Weighted clusters for a compass-type model on a six-coordinated cubic net, K = −1

Spins 1/2 with Pauli matrices σ = (X, Y, Z) sit on an infinite six-coordinated cubic net. Its 3D cell has four sites (A1 to A4), and A3(1,0,0) is A3 shifted by (1,0,0) cells. Each cell's twelve bonds are equivalent, with K = −1: x-bonds A1–A2, A1–A3(1,0,0), A1–A4(0,1,−1), A2–A3(0,1,1), A2–A4(−1,0,0), A3–A4; y-bonds A1–A2(1,0,−1), A1–A3(0,1,0), A1–A4, A2–A3, A2–A4(0,1,0), A3–A4(−1,0,−1).
H = Σ K σᵞᵢσᵞⱼ counts each bond once. Here γ is the bond's own axis. Bound the ground-state energy per site, e.

Bounds are rounded outwards (lower ones down, upper ones up). Gaps and percentages come from the printed numbers.

Let k be the mean of ⟨σᵞσᵞ⟩ over the bonds. Then e = −3k. A symmetry that permutes the bonds' axes permutes X, Y and Z with them, by a rotation that includes time reversal if the permutation is odd. A site's half of its bonds splits by axis into anticommuting sums, with norms (1.5, 1.5) at A1. Their squares add, so e ≥ −√(1.5² + 1.5²) ≥ −2.1214.

Any state bounds e from above. These repeat a unit along the given cell vectors, perhaps with commuting or disjoint gates on top, so that interval arithmetic can evaluate them on the infinite lattice.
optimized unit | repeated by | e ≤
four unentangled spins | (1,0,0) (0,1,0) (0,0,1) | −1.5 + 10⁻⁶
four spins with 12 commuting gates exp(−iθSᶻSᶻ), one a bond, in local axes | (1,0,0) (0,1,0) (0,0,1) | −1.6215
one 16-site cluster | (1,1,−1) (1,0,1) (1,−1,−1) | −1.5635
one 16-site cluster joined by four 4-site gates | (1,1,−1) (1,0,1) (1,−1,−1) | −1.5998

For Anderson's cluster bound, spread one cell's total coupling, −12 for k, over the matching terms in a cluster, to make an operator W. Averaged over its symmetry copies, ⟨W⟩ = 4e in the ground state, so e ≥ λ/4 for its lowest eigenvalue λ. The weights can be tuned, and other terms added with weights that cancel over equivalent places, since neither changes that average. These are six of 45 clusters tried with tuned weights, each the best trade-off of bound and simplicity in its size range, except III, picked as a weaker contrast:
I, A1 with two of its six neighbours: A1, A2, A2(1,0,−1)
II, a hexagon with one of its 21 neighbours: A1, A2, A3, A1(0,−1,0), A4(0,0,−1), A2(1,0,−1), A2(0,−1,−1)
III, A1 with its six neighbours: A1, A2, A4, A3(1,0,0), A3(0,1,0), A2(1,0,−1), A4(0,1,−1)
IV, a hexagon with three of its 20 neighbours: A1, A2, A3, A1(0,−1,0), A4(0,0,−1), A3(1,0,0), A2(1,−1,−1), A2(1,0,−1), A2(0,−1,−1)
V, a square with six of its 16 neighbours and one further site: A1, A2, A3, A4, A2(1,0,0), A2(0,−1,0), A1(0,−1,0), A3(1,0,0), A4(0,0,−1), A2(1,0,−1), A2(0,−1,−1)
VI, A1 with its six neighbours and six further sites: A1, A2, A4, A3(1,0,0), A3(0,1,0), A2(1,0,−1), A4(0,1,−1), A3, A2(1,0,0), A2(0,0,−1), A4(0,1,0), A4(0,0,−1), A3(1,1,0)

The table has certified lower bounds on e, with the number of free weights in brackets. The gap is from a row's best bound to the best trial state's energy, relative to that energy's magnitude, 1.6215.
cluster | sites | bonds | equal weights | tuned weights | added pair terms | added four-site terms | gap | seconds
I | 3 | 2 | −2.1214 | none free | none free | not run | 31% | <0.1
II | 7 | 8 | −1.9081 | −1.8944 (3) | −1.8944 (20) | −1.8881 (129) | 16% | 1
III | 7 | 6 | −2.1214 | none free | none free | none free | 31% | <0.1
IV | 9 | 12 | −1.8694 | −1.8308 (5) | −1.8258 (41) | not run | 13% | 0.6
V | 11 | 16 | −1.8072 | −1.7876 (7) | −1.7825 (70) | not run | 9.9% | 4
VI | 13 | 18 | −1.8529 | −1.7645 (1) | −1.7625 (12) | not run | 8.7% | 22
On VI, tuned weights close 38% of the gap from −1.8529 and added pair terms 0.86%.

Number the sites of VI from 1 to 13. Each row's terms share its weight evenly.
for | terms | equal weight | mean in a ground state of that W | tuned weight
k | 1–2, 1–3, 1–4, 1–5, 1–6, 1–7 | −4 | 0.495 | −7.5
k | 2–8, 2–11, 3–8, 3–9, 4–9, 4–12, 5–10, 5–11, 6–12, 6–13, 7–10, 7–13 | −8 | 0.679 | −4.5
Equal weights let k be 0.495 on 1–2 but 0.679 on the equivalent 2–8. Tuning gives these two terms the weights −1.3 and −0.38, and both means become 0.588 in a mixture of the tuned W's lowest states. With these rounded weights, interval Cholesky factorization proves W ≥ −7.0578, so e ≥ −1.7645.

That optimum still tells apart operators that the lattice makes equivalent. Added terms equalize the set below, the best of up to four tried, using one of the eleven further free weights.
added terms | mean beforehand | weight
X₂X₄, X₂X₇, X₄X₇, Y₃Y₅, Y₃Y₆, Y₅Y₆ | 0.584 | 0.7
X₈X₉, X₁₀X₁₁, X₁₂X₁₃, Y₈Y₁₁, Y₉Y₁₂, Y₁₀Y₁₃ | 0.562 | −0.7
The two earlier weights are now −8.2, −3.8. With this rounding, W ≥ −7.0500, so e ≥ −1.7625, a gain of 0.002.

So −1.7625 ≤ e ≤ −1.6215, which is 0.1215 to 0.2625 below the unentangled state's −1.5. Diagonalizing 16 sites with periods (1,0,0) (0,2,0) (0,0,2) gives an uncertified −1.6912.